Choosing N-representability conditions beyond P, Q and G: the π electrons of dinitrogen trioxide with its N3–O4 and N3–O5 bonds stretched to 1.40 Å

Dinitrogen trioxide (N₂O₃, SMILES O=N[N+](=O)[O-], with its heavy atoms numbered from the left), with its N3–O4 and N3–O5 bonds stretched from 1.18 to 1.40 Å. Bond lengths in Å: O1–N2 1.16. We keep 6 electrons in 5 localized RHF/6-31G orbitals, and freeze the other 32. Filled in the mean field: 1 = π(O1–N2), 2 = π(N3–O5), 3 = π(N3–O4). Empty: 4 = π*(O4–N3–O5), 5 = π*(O1–N2).

H = Σ h_pq E_pq + ½ Σ (pq|rs)(E_pq E_rs − δ_qr E_ps), where E_pq = a_p†a_q + b_p†b_q, and a and b annihilate up and down electrons. Our bounds are for this finite model, defined by these rounded integrals, with h_pq = h_qp, (pq|rs) = (qp|rs) = (rs|pq) and all others zero. Repulsion integrals under 8 were replaced by their mean field. All energies are in millihartree.
h11 = −2120, h22 = −2123, h33 = −2073, h44 = −1966, h55 = −1778, h12 = −29, h13 = −12, h14 = 33, h15 = 11, h23 = −106, h24 = 56, h25 = 3, h34 = 89, h35 = 6, h45 = −37
(11|11) = 577, (11|22) = 213, (11|33) = 190, (11|44) = 224, (11|55) = 581, (22|22) = 593, (22|33) = 284, (22|44) = 446, (22|55) = 215, (33|33) = 587, (33|44) = 451, (33|55) = 202, (44|44) = 525, (44|55) = 234, (55|55) = 618
(15|15) = 198, (23|23) = 28, (24|24) = 139, (34|34) = 143
(11|12) = −10, (11|13) = −9, (11|14) = 22, (11|15) = 44, (11|23) = 17, (11|24) = −17, (11|25) = −15, (11|34) = −32, (11|35) = −22, (22|14) = −13, (22|23) = −8, (22|24) = 117, (22|25) = 17, (22|34) = −90, (33|12) = 8, (33|14) = −15, (33|15) = −28, (33|23) = −9, (33|24) = −92, (33|34) = 112, (33|35) = 26, (44|12) = 8, (44|13) = 9, (44|14) = −18, (44|15) = −26, (44|23) = 28, (44|24) = −51, (44|25) = 12, (44|34) = −49, (44|35) = 17, (44|45) = −8, (55|12) = −8, (55|14) = 23, (55|15) = −9, (55|23) = 18, (55|24) = −22, (55|25) = −15, (55|34) = −31, (55|35) = −22, (55|45) = −9
(12|15) = −10, (13|15) = −13, (15|24) = 13, (15|45) = 14, (23|24) = −42, (23|34) = −45, (34|35) = 8, (34|45) = 11

How cheaply can we bound the energy E of the lowest singlet to within 0.15? The variational 2-RDM (two-electron reduced density matrix) lower bound, or bootstrap, is a semidefinite program. Its unknowns are the one- and two-body moments (expectation values), and it minimizes ⟨H⟩ under conditions that the true state meets. The moments that it finds, the minimizer, need not be those of any state. They can be taken real, and averaged over spin rotations. We start with the sum rules ⟨N⟩ = 6, ⟨E_pq N⟩ = 6⟨E_pq⟩ and ⟨S²⟩ = 0, and with ⟨O†O⟩ ≥ 0 for every O that removes two electrons (the P condition), adds two (Q) or moves one (G). At each step we try further conditions, going on to larger ones, up to a limit, if none gains much. We shortlist them by their results, and from that list keep the cheapest that meets the target, or else the cheapest that gains at least half as much as the best.

For orbital 1, say, α1 = a1†a1, β1 = b1†b1, α1′ = 1 − α1, n1 = E11, m1 = 2 − n1, S1 is its spin, and z1, s1 and d1 project on zero, single and double occupation. A configuration lists the number of electrons in each orbital. The upper bound comes from a trial state, here the lowest singlet eigenvector, at −8286.704. Its main configurations, with their weights rounded down, are 22200 86.4%, 02202 5.0%, 22020 3.4%, 20220 3.1%, 22110 0.48%, 21210 0.45%. Numbers are computed in floating point unless they are called proved. Proved bounds are rounded outwards. Unproved energies and gains can be off by 1 in their last digit, as we round them so that they add up. Working uses the printed numbers, an expectation value given without working uses the unrounded moments, and a 0 may be a small number rounded.

Step 1. P, Q and G give −8288.794, which leaves a gap of 2.090. We show a few of the moments, rounded, in units of 10⁻⁴. We mostly pick ones that differ a lot from the trial state's, or that a test below depends on.
moment | meaning | trial state | minimizer
d5 | π*(O1–N2) doubly occupied | 552 | 553
m1n5 | holes in π(O1–N2) times electrons in π*(O1–N2) | 2217 | 2268
m3n5 | holes in π(N3–O4) times electrons in π*(O1–N2) | 111 | 884
n4n5 | electrons in π*(O4–N3–O5) times electrons in π*(O1–N2) | 185 | 998
S4·S5 | spin correlation of π*(O4–N3–O5) and π*(O1–N2) | −9 | −64
E42² | a pair from π(N3–O5) to π*(O4–N3–O5) | −3476 | −3569
E43² | a pair from π(N3–O4) to π*(O4–N3–O5) | −3673 | −3757
Against the trial state, the minimizer changes the terms of H that move no electrons by +4.97. Among the others, it saves most on moving a pair from π(N3–O5) to π*(O4–N3–O5) (−1.29), then a pair from π(N3–O4) to π*(O4–N3–O5) (−1.20), then an electron from π(N3–O5) to π*(O4–N3–O5) (−0.97).
With K = n4 + n5 electrons excited, ⟨K(K − 1)⟩/⟨K⟩ would be 1 for double excitations alone. It is 1.09 in the trial state and 1.57 in the minimizer, whose excitations come in larger bunches.

Erdahl's T1 condition is ⟨O†O + OO†⟩ ≥ 0 for any sum O of products of three annihilators. The three-body terms cancel. T2 is like T1, but for products of a creator followed by two annihilators. The negative eigenvalues of the whole T1 matrix, over spin orbitals, add up to −700 in those units, with most weight on products of the orbitals 355 (20%), 244 (15%), 344 (15%) and 234 (8%). Those of T2 add up to −5587, led by 1†35 (7%), 2†35 (5%), 5†15 (5%) and 3†12 (5%).

To find the numbered tests, we scan thousands of simple inequalities at the minimizer, and pick a few that it breaks, favouring short ones with a large estimated gain. For contrast, we sometimes add one that it meets.

(1) X = n5 − m1, the electrons in π(O1–N2) and π*(O1–N2) less 2, takes integer values, so X² ≥ X.
⟨X⟩ = ⟨n5 − m1⟩ = 1242 − 1140 = 102
⟨X²⟩ = ⟨m1 + n5 + 2 z1 + 2 d5 − 2 m1n5⟩ = 1140 + 1242 + 2(557) + 2(553) − 2(2268) = 66
⟨½X(X − 1)⟩ = ½(66) − ½(102) = −18, which is impossible. The trial state gives 3.2. Mixing in 18/21.2 ≈ 85% of the trial state would repair it, so alone it can close at most that much of the gap.

(2) An odd number of electrons in π(O1–N2), π*(O4–N3–O5) and π*(O1–N2) leaves a net spin. With Y = m1 + n4 − n5 − 1 and T = S1 + S4 + S5, Y + 2Tz is odd, so its square is at least 1, and averaging over rotations gives 3Y² + 4T² ≥ 3.
⟨Y²⟩ = ⟨1 − m1 − n4 + 3 n5 + 2 z1 + 2 d4 + 2 d5 + 2 m1n4 − 2 m1n5 − 2 n4n5⟩ = 10000 − 1140 − 1642 + 3(1242) + 2(557) + 2(713) + 2(553) + 2(800) − 2(2268) − 2(998) = 9658
⟨T²⟩ = ⟨¾ s1 + ¾ s4 + ¾ s5 + 2 S1·S4 + 2 S1·S5 + 2 S4·S5⟩ = ¾(26) + ¾(215) + ¾(135) + 2(−15) + 2(−5) + 2(−64) = 114
⟨3Y² + 4T² − 3⟩ = 3(9658) + 4(114) − 30000 = −570, which is impossible. The trial state gives 34.

(3) The spin of π(O1–N2) can't pair fully with π(N3–O4) and π*(O4–N3–O5) at once. They have spin j ≤ 1, and its product with a spin ½ is at least −(j + 1)/2. So S1·(S3 + S4) ≥ −s1.
⟨s1 + S1·S3 + S1·S4⟩ = 26 + (−7) + (−15) = 4, so it holds. The trial state gives 9.5.

T2′ extends T2 by letting each of its two squares add its own single annihilators, on any of the same orbitals, to O. Braces limit O to some orbitals. Three sets in braces give the orbitals for each of O's three factors. Doublet or quartet limits O to that spin. We can ask that a few orbitals have a positive reduced density matrix, with only the electron numbers and spins that the other orbitals can complete. Its higher moments are new unknowns, shared with any other condition on those orbitals.
A condition's cost is its number of Lagrange multipliers: one for an equation or inequality, and r(r + 1)/2 for each spin block with r rows, which makes 1000 for P, Q and G. Its least eigenvalue is that of its matrix at the current minimizer, in the moments' units, with a row for each distinct product of operators. Its gain is the rise in the bound when we add it and solve again. A density matrix has a row for each allowed state. Higher moments are chosen to make the least eigenvalue as large as possible, even where kept conditions share them.
To search for good orbitals for a type of condition, we estimate the gains of many choices, solve with up to three of the most promising, and list the best. Other candidates may just take the orbitals of a numbered test. In all we solve with 17 conditions, and list 9.
condition | cost | least eigenvalue | gain
(3) alone | 1 | – | 0.000
(1) alone | 1 | – | 0.185
T1 on {1,5} | 3 | −10 | 0.137
(1) for every choice of orbitals | 10 | – | 0.185
T2 on {1,4}†{1}{5} | 13 | −40 | 0.512
T1 on {3}{2,4}{2,3,4} | 22 | −47 | 0.644
quartet T2 on {1,4}†{1,3,5}{2,3,5} | 78 | −41 | 0.549
density matrix of {1,4,5} | 91 | −12 | 1.134
T2′ on {3}†{1,3}{2,3} | 97 | −4.5 | 0.000
We keep T1 on {3}{2,4}{2,3,4}, and the gap falls to 1.446.

Step 2.
moment | meaning | trial state | minimizer
m3n4 | holes in π(N3–O4) times electrons in π*(O4–N3–O5) | 1597 | 1665
m3n5 | holes in π(N3–O4) times electrons in π*(O1–N2) | 111 | 931
n4n5 | electrons in π*(O4–N3–O5) times electrons in π*(O1–N2) | 185 | 1016
E53 | an electron from π(N3–O4) to π*(O1–N2) | −32 | −107
E41n5 | an electron from π(O1–N2) to π*(O4–N3–O5), times electrons in π*(O1–N2) | −14 | −106
⟨K(K − 1)⟩/⟨K⟩ is 1.63, against 1.09 in the trial state.

The negative eigenvalues of T1 add up to −664, led by 355 (26%), 244 (9%), 135 (8%) and 234 (7%). Those of T2 add up to −5914, led by 1†35 (10%), 5†15 (6%), 2†35 (5%) and 3†12 (4%).

(4) This tests the amplitude for moving an electron from π(O1–N2) to π*(O4–N3–O5) with the T2 operators u = b1†a1a5, v = b4†a1a5 and w = b1†a1a3, writing (u,v) for ⟨u†v + vu†⟩.
(u,u) = ⟨α1β1′α5 + α1′β1α5′⟩ = ⟨½ m1 − z1 + ⅔ S1·S5⟩ = ½(1138) − 559 + ⅔(−7) ≈ 5.3
(v,v) = ⟨α1β4′α5 + α1′β4α5′⟩ = ⟨½ n5 + ¼ m1n4 − ¼ m1n5 − ¼ n4n5 + ⅓ S1·S4 + ⅓ S1·S5 + ⅓ S4·S5⟩ = ½(1212) + ¼(931) − ¼(2261) − ¼(1016) + ⅓(−5) + ⅓(−7) + ⅓(−28) ≈ 6.2
(w,w) = ⟨α1β1′α3 + α1′β1α3′⟩ = ⟨½ m1 − z1 + ⅔ S1·S3⟩ = ½(1138) − 559 + ⅔(−8) ≈ 4.7
(u,v) = ⟨b4†b1α1′ − b4†b1α5⟩ = ⟨½ E41m1 − ⅓ E41n5 − ⅙ E51E45⟩ = ½(−6) − ⅓(−106) − ⅙(−18) ≈ 35
(u,w) = ⟨−a5†a3α1′ + a5†a3β1′⟩ = ⟨⅙ E53m1 − ⅓ E51E13⟩ = ⅙(−29) − ⅓(26) = −13.5
(v,w) = ⟨−a5†b1†b4a3⟩ = ⟨−⅙ E13E54 − ⅓ E53E14⟩ = −⅙(7) − ⅓(−1) ≈ −0.8
For O = 2u − 2v + w, (O,O) = 4(5.3) + 4(6.2) + 4.7 − 8(35) + 4(−13.5) − 4(−0.8) ≈ −280, which is impossible. The trial state gives 16.7.

(5) An odd number of electrons in π(N3–O5), π(N3–O4), π*(O4–N3–O5) and π*(O1–N2) leaves a net spin. With Y = m2 + m3 − n4 + n5 − 1 and T = S2 + S3 + S4 + S5, Y + 2Tz is odd, so 3Y² + 4T² ≥ 3.
⟨Y²⟩ = ⟨1 − m2 − m3 + 3 n4 − n5 + 2 z2 + 2 z3 + 2 d4 + 2 d5 + 2 m2m3 − 2 m2n4 + 2 m2n5 − 2 m3n4 + 2 m3n5 − 2 n4n5⟩ = 10000 − 789 − 900 + 3(1615) − 1212 + 2(346) + 2(389) + 2(734) + 2(556) + 2(76) − 2(1503) + 2(149) − 2(1665) + 2(931) − 2(1016) = 9938
⟨T²⟩ = ⟨¾ s2 + ¾ s3 + ¾ s4 + ¾ s5 + 2 S2·S3 + 2 S2·S4 + 2 S2·S5 + 2 S3·S4 + 2 S3·S5 + 2 S4·S5⟩ = ¾(97) + ¾(122) + ¾(146) + ¾(99) + 2(−22) + 2(−40) + 2(−15) + 2(−37) + 2(−24) + 2(−28) = 16
⟨3Y² + 4T² − 3⟩ = 3(9938) + 4(16) − 30000 = −122, which is impossible. The trial state gives 42. So alone it can close at most 122/164 ≈ 74% of the gap.

We solve with 14 conditions, and list 9.
condition | cost | least eigenvalue | gain
(5) alone | 1 | – | 0.031
(4) with any coefficients | 6 | −32 | 0.186
(5) for every choice of orbitals | 20 | – | 0.031
T1 on {2,3,4} | 37 | −20 | 0.207
T2 on {1,4}†{1}{3,5} | 46 | −32 | 0.186
T2 on {1,2,3,4,5}†{1}{5} | 70 | −32 | 0.241
quartet T2 on {1,3,4,5}†{1,5}{3,5} | 78 | −34 | 0.257
T1 on {1,3}{1,5}{4,5} | 88 | −35 | 0.355
density matrix of {1,4,5} | 91 | −15 | 0.624
We keep T1 on {1,3}{1,5}{4,5}, and the gap falls to 1.091.

Step 3.
moment | meaning | trial state | minimizer
m3n5 | holes in π(N3–O4) times electrons in π*(O1–N2) | 111 | 713
n4n5 | electrons in π*(O4–N3–O5) times electrons in π*(O1–N2) | 185 | 859
E41 | an electron from π(O1–N2) to π*(O4–N3–O5) | 114 | 106
E41n5 | an electron from π(O1–N2) to π*(O4–N3–O5), times electrons in π*(O1–N2) | −14 | −92
E41E52 | electrons from π(O1–N2) to π*(O4–N3–O5) and from π(N3–O5) to π*(O1–N2) | 213 | 440
⟨K(K − 1)⟩/⟨K⟩ is 1.54, against 1.09 in the trial state.

The negative eigenvalues of T1 add up to −346, led by 125 (15%), 244 (12%), 355 (12%) and 234 (11%). Those of T2 add up to −3533, led by 5†15 (6%), 4†15 (4%), 2†35 (4%) and 3†12 (4%).

(6) This tests the amplitude for moving an electron from π(O1–N2) to π*(O4–N3–O5) with the T2 operators u = b1†a1a5 and v = b4†a1a5.
(u,u) = ⟨α1β1′α5 + α1′β1α5′⟩ = ⟨½ m1 − z1 + ⅔ S1·S5⟩ = ½(1135) − 556 + ⅔(−6) = 7.5
(v,v) = ⟨α1β4′α5 + α1′β4α5′⟩ = ⟨½ n5 + ¼ m1n4 − ¼ m1n5 − ¼ n4n5 + ⅓ S1·S4 + ⅓ S1·S5 + ⅓ S4·S5⟩ = ½(1187) + ¼(792) − ¼(2252) − ¼(859) + ⅓(−9) + ⅓(−6) + ⅓(−21) = 1.75
(u,v) = ⟨b4†b1α1′ − b4†b1α5⟩ = ⟨½ E41m1 − ⅓ E41n5 − ⅙ E51E45⟩ = ½(−18) − ⅓(−92) − ⅙(11) ≈ 19.8
For O = u − v, (O,O) = 7.5 + 1.75 − 2(19.8) ≈ −30, which is impossible. The trial state gives 3.1.

We solve with 11 conditions, and list 6.
condition | cost | least eigenvalue | gain
(6) alone | 1 | – | 0.099
T1 on {1,2} | 3 | 9062 | 0.000
T2 on {1,4}†{1}{5} | 13 | −15 | 0.112
quartet T2 on {2,3}†{1,3,5}{2,3,5} | 78 | −28 | 0.079
T1 on {1,2}{1,5}{4,5} | 88 | −15 | 0.125
density matrix of {1,4,5} | 91 | −11 | 0.397
We keep the density matrix of {1,4,5}, and the gap falls to 0.694.

Step 4.
moment | meaning | trial state | minimizer
z1 | π(O1–N2) empty | 552 | 557
m2n5 | holes in π(N3–O5) times electrons in π*(O1–N2) | 90 | 145
n4n5 | electrons in π*(O4–N3–O5) times electrons in π*(O1–N2) | 185 | 270
E21n5 | an electron from π(O1–N2) to π(N3–O5), times electrons in π*(O1–N2) | 81 | 114
E41E52 | electrons from π(O1–N2) to π*(O4–N3–O5) and from π(N3–O5) to π*(O1–N2) | 213 | 443
Against the trial state, the minimizer changes the terms of H that move no electrons by +2.20. Among the others, it saves most on moving two electrons from π(O1–N2) and π(N3–O5) to π*(O4–N3–O5) and π*(O1–N2) (−0.41), then a pair from π(N3–O5) to π*(O4–N3–O5) (−0.39), then an electron from π(N3–O5) to π*(O4–N3–O5) (−0.38).

The negative eigenvalues of T1 add up to −142, led by 125 (18%), 234 (13%), 135 (13%) and 244 (11%). Those of T2 add up to −1255, led by 2†25 (5%), 2†15 (5%), 3†24 (4%) and 4†45 (4%).

(7) This tests the amplitude for moving an electron from π(O1–N2) to π(N3–O5) with the T2 operators u = b1†a1a5, v = b2†a1a5, w = b1†a1a2 and x = b5†a2a5.
(u,u) = ⟨α1β1′α5 + α1′β1α5′⟩ = ⟨½ m1 − z1 + ⅔ S1·S5⟩ = 4
(v,v) = ⟨α1β2′α5 + α1′β2α5′⟩ = ⟨½ m1 − ¼ m1m2 − ¼ m1n5 + ¼ m2n5 + ⅓ S1·S2 + ⅓ S1·S5 + ⅓ S2·S5⟩ = 7
(w,w) = ⟨α1β1′α2 + α1′β1α2′⟩ = ⟨½ m1 − z1 + ⅔ S1·S2⟩ = 11
(x,x) = ⟨α2α5β5′ + α2′α5′β5⟩ = ⟨½ n5 − d5 + ⅔ S2·S5⟩ = 13
(u,v) = ⟨b2†b1α1′ − b2†b1α5⟩ = ⟨½ E21m1 − ⅓ E21n5 − ⅙ E51E25⟩ = −8
(u,w) = ⟨−a5†a2α1′ + a5†a2β1′⟩ = ⟨⅙ E52m1 − ⅓ E51E12⟩ = −6
(u,x) = ⟨−a1†b5†b1a2⟩ = ⟨⅙ E52m1 − ⅓ E51E12⟩ = −6
(v,w) = ⟨−a5†b1†b2a2⟩ = ⟨−½ E12E52⟩ = −1
(v,x) = ⟨−a1†b5†b2a2⟩ = ⟨−½ E12E52⟩ = −1
(w,x) = ⟨a1†b5†b1a5⟩ = ⟨−⅔ S1·S5⟩ = 5
For O = 5u + 3v + 2w + x, (O,O) = 25(4) + 9(7) + 4(11) + 13 + 30(−8) + 20(−6) + 10(−6) + 12(−1) + 6(−1) + 4(5) = −198, which is impossible. The trial state gives 50.

We solve with 31 conditions, and list 12. From a long list like this one we also drop some at random, but never the best of all.
condition | cost | least eigenvalue | gain
T1 on {1,2} | 3 | 9054 | 0.000
T2 on {1,2}†{1}{2,5} | 46 | −4.1 | 0.015
(7) for every choice of orbitals | 60 | – | 0.015
T1 on {5}{1,2,4}{2,4,5} | 72 | −11 | 0.059
T1 on {1,2}{1,5}{4,5} | 88 | −12 | 0.081
density matrix of {1,2,5} | 91 | −1.5 | 0.112
quartet T2 on {2,3,4}†{1,3,5}{2,3,5} | 171 | −14 | 0.114
density matrices of {1,2,3} and {1,2,5} | 182 | −1.5 | 0.121
T1 on {2,3,4,5} | 220 | −12 | 0.176
T1 on {1,5}{4,5}{2,3,4,5} | 238 | −12 | 0.093
quartet T2 on {2,3,4}†{1,3,4,5}{2,3,4,5} | 465 | −18 | 0.294
T2′ on {2,3,4}†{1,4}{4,5} | 541 | −7.9 | 0.052
We keep T1 on {2,3,4,5}, and the gap falls to 0.518.

Step 5.
moment | meaning | trial state | minimizer
z1 | π(O1–N2) empty | 552 | 557
m1m3 | holes in π(O1–N2) times holes in π(N3–O4) | 94 | 149
m3n5 | holes in π(N3–O4) times electrons in π*(O1–N2) | 111 | 174
E42² | a pair from π(N3–O5) to π*(O4–N3–O5) | −3476 | −3502
E21n5 | an electron from π(O1–N2) to π(N3–O5), times electrons in π*(O1–N2) | 81 | 112

The negative eigenvalues of T1 add up to −63, led by 125 (25%), 135 (17%), 145 (17%) and 155 (10%). Those of T2 add up to −763, led by 2†25 (5%), 2†12 (5%), 2†15 (4%) and 1†12 (4%).

(8) This tests the amplitude for moving an electron from π(O1–N2) to π(N3–O5) with the T2 operators u = b1†a1a5, v = b2†a1a5, w = b1†a1a2 and x = b2†a1a4.
(u,u) = ⟨α1β1′α5 + α1′β1α5′⟩ = ⟨½ m1 − z1 + ⅔ S1·S5⟩ = 4
(v,v) = ⟨α1β2′α5 + α1′β2α5′⟩ = ⟨½ m1 − ¼ m1m2 − ¼ m1n5 + ¼ m2n5 + ⅓ S1·S2 + ⅓ S1·S5 + ⅓ S2·S5⟩ = 5
(w,w) = ⟨α1β1′α2 + α1′β1α2′⟩ = ⟨½ m1 − z1 + ⅔ S1·S2⟩ = 9
(x,x) = ⟨α1β2′α4 + α1′β2α4′⟩ = ⟨½ m1 − ¼ m1m2 − ¼ m1n4 + ¼ m2n4 + ⅓ S1·S2 + ⅓ S1·S4 + ⅓ S2·S4⟩ = 842
(u,v) = ⟨b2†b1α1′ − b2†b1α5⟩ = ⟨½ E21m1 − ⅓ E21n5 − ⅙ E51E25⟩ = −5
(u,w) = ⟨−a5†a2α1′ + a5†a2β1′⟩ = ⟨⅙ E52m1 − ⅓ E51E12⟩ = −5
(u,x) = ⟨−a5†b2†b1a4⟩ = ⟨−⅓ E21E54 − ⅙ E51E24⟩ = −35
(v,w) = ⟨−a5†b1†b2a2⟩ = ⟨−½ E12E52⟩ = −2
(v,x) = ⟨−a5†a4α1′ + a5†a4β2′⟩ = ⟨−⅙ E54m1 + ⅓ E54m2 − ⅙ E51E14 − ⅙ E52E24⟩ = 2
(w,x) = ⟨−a4†b1†b2a2⟩ = ⟨−½ E12E42⟩ = −17
For O = 20u + 12v + 11w + x, (O,O) = 400(4) + 144(5) + 121(9) + 842 + 480(−5) + 440(−5) + 40(−35) + 264(−2) + 24(2) + 22(−17) = −2603, which is impossible. The trial state gives 945.

We solve with 13 conditions, and list 6.
condition | cost | least eigenvalue | gain
(8) with any coefficients | 10 | −4.3 | 0.014
T1 on {1,2,4,5} | 220 | −9.0 | 0.067
T2 on {1,2,3,5}†{1}{2,4,5} | 378 | −7.0 | 0.031
quartet T2 on {2,3,4}†{1,3,4,5}{2,3,4,5} | 465 | −12 | 0.186
T1 on {4,5}{1,2,4}{1,2,3,5} | 480 | −9.6 | 0.096
T2′ on {1,2,3,4}†{1}{1,2,5} | 501 | −12 | 0.030
We keep quartet T2 on {2,3,4}†{1,3,4,5}{2,3,4,5}, and the gap falls to 0.332.

Step 6. The unit is now 10⁻⁵.
moment | meaning | trial state | minimizer
z1 | π(O1–N2) empty | 5520 | 5552
m1m3 | holes in π(O1–N2) times holes in π(N3–O4) | 938 | 1221
m3n5 | holes in π(N3–O4) times electrons in π*(O1–N2) | 1110 | 1442
E42² | a pair from π(N3–O5) to π*(O4–N3–O5) | −34758 | −34903
E51E12 | electrons from π(O1–N2) to π*(O1–N2) and from π(N3–O5) to π(O1–N2) | 68 | 132

The negative eigenvalues of T1 add up to −171, led by 125 (33%), 155 (24%), 145 (17%) and 244 (11%). Those of T2 add up to −1980, led by 1†15 (8%), 1†12 (8%), 2†15 (6%) and 4†45 (4%).

(9) This tests the amplitude for moving an electron from π(N3–O5) to π*(O1–N2) with the T2 operators u = b1†a1a5, v = b1†a1a2, w = b5†a2a5 and x = b2†a1a4.
(u,u) = ⟨α1β1′α5 + α1′β1α5′⟩ = ⟨½ m1 − z1 + ⅔ S1·S5⟩ = 32
(v,v) = ⟨α1β1′α2 + α1′β1α2′⟩ = ⟨½ m1 − z1 + ⅔ S1·S2⟩ = 71
(w,w) = ⟨α2α5β5′ + α2′α5′β5⟩ = ⟨½ n5 − d5 + ⅔ S2·S5⟩ = 119
(x,x) = ⟨α1β2′α4 + α1′β2α4′⟩ = ⟨½ m1 − ¼ m1m2 − ¼ m1n4 + ¼ m2n4 + ⅓ S1·S2 + ⅓ S1·S4 + ⅓ S2·S4⟩ = 8428
(u,v) = ⟨−a5†a2α1′ + a5†a2β1′⟩ = ⟨⅙ E52m1 − ⅓ E51E12⟩ = −56
(u,w) = ⟨−a1†b5†b1a2⟩ = ⟨⅙ E52m1 − ⅓ E51E12⟩ = −56
(u,x) = ⟨−a5†b2†b1a4⟩ = ⟨−⅓ E21E54 − ⅙ E51E24⟩ = −226
(v,w) = ⟨a1†b5†b1a5⟩ = ⟨−⅔ S1·S5⟩ = 42
(v,x) = ⟨−a4†b1†b2a2⟩ = ⟨−½ E12E42⟩ = −176
(w,x) = 0
For O = 20u + 12v + 4w + x, (O,O) = 400(32) + 144(71) + 16(119) + 8428 + 480(−56) + 160(−56) + 40(−226) + 96(42) + 24(−176) + 8(0) = −11716, which is impossible. The trial state gives 7325.

We solve with 17 conditions, and list 10.
condition | cost | least eigenvalue | gain
(9) for every choice of orbitals | 120 | – | 0.005
quartet T2 on {1,2,5}†{1,4,5}{2,4,5} | 171 | −49 | 0.023
T1 on {1,2,4,5} | 220 | −59 | 0.028
density matrix of {1,2,4,5} | 475 | −7.1 | 0.223
T1 on {2,5}{1,2,3,4}{1,3,4,5} | 573 | −63 | 0.052
T2′ on {1,2}†{1,5}{1,2,4,5} | 583 | −72 | 0.015
T2 on {1,5}†{1,2,4,5}{1,2,4,5} | 606 | −72 | 0.015
all of T1 | 875 | −65 | 0.109
quartet T2 | 1275 | −67 | 0.110
T2 on {1,2,5}†{1,2,4,5}{1,2,4,5} | 1347 | −90 | 0.030
We keep the density matrix of {1,2,4,5}, and the gap falls to 0.109.

These six additions cost 1361, and meet the target. Leaving out each addition in turn would lose 0.000, 0.022, 0.000, 0.012, 0.074 and 0.223. So T1 on {2,3,4,5}, the costliest that the target can spare, could now be dropped, which would save 220 and leave a gap of 0.121. For comparison, P, Q and G would leave 0.408 with all of T1 at a cost of 875, or 0.021 with all of T2′ at a cost of 10455.

For the conditions that we kept, the Lagrange multipliers write H as a constant plus terms with nonnegative expectation values (a sum-of-squares certificate, too long to print). Rounding them and the trial state, checking in exact arithmetic and rounding the result outwards proves −8286.814 ≤ E ≤ −8286.704.
Evaluating the certificate in the trial state shows where the remaining gap is, rounded so as to add up: 0.001 in P, 0.019 in Q, 0.023 in G, 0.015 in T1 on {1,3}{1,5}{4,5}, 0.002 in the density matrix of {1,4,5}, 0.015 in T1 on {2,3,4,5}, 0.016 in quartet T2 on {2,3,4}†{1,3,4,5}{2,3,4,5} and 0.018 in the density matrix of {1,2,4,5}. The other condition has under 0.001.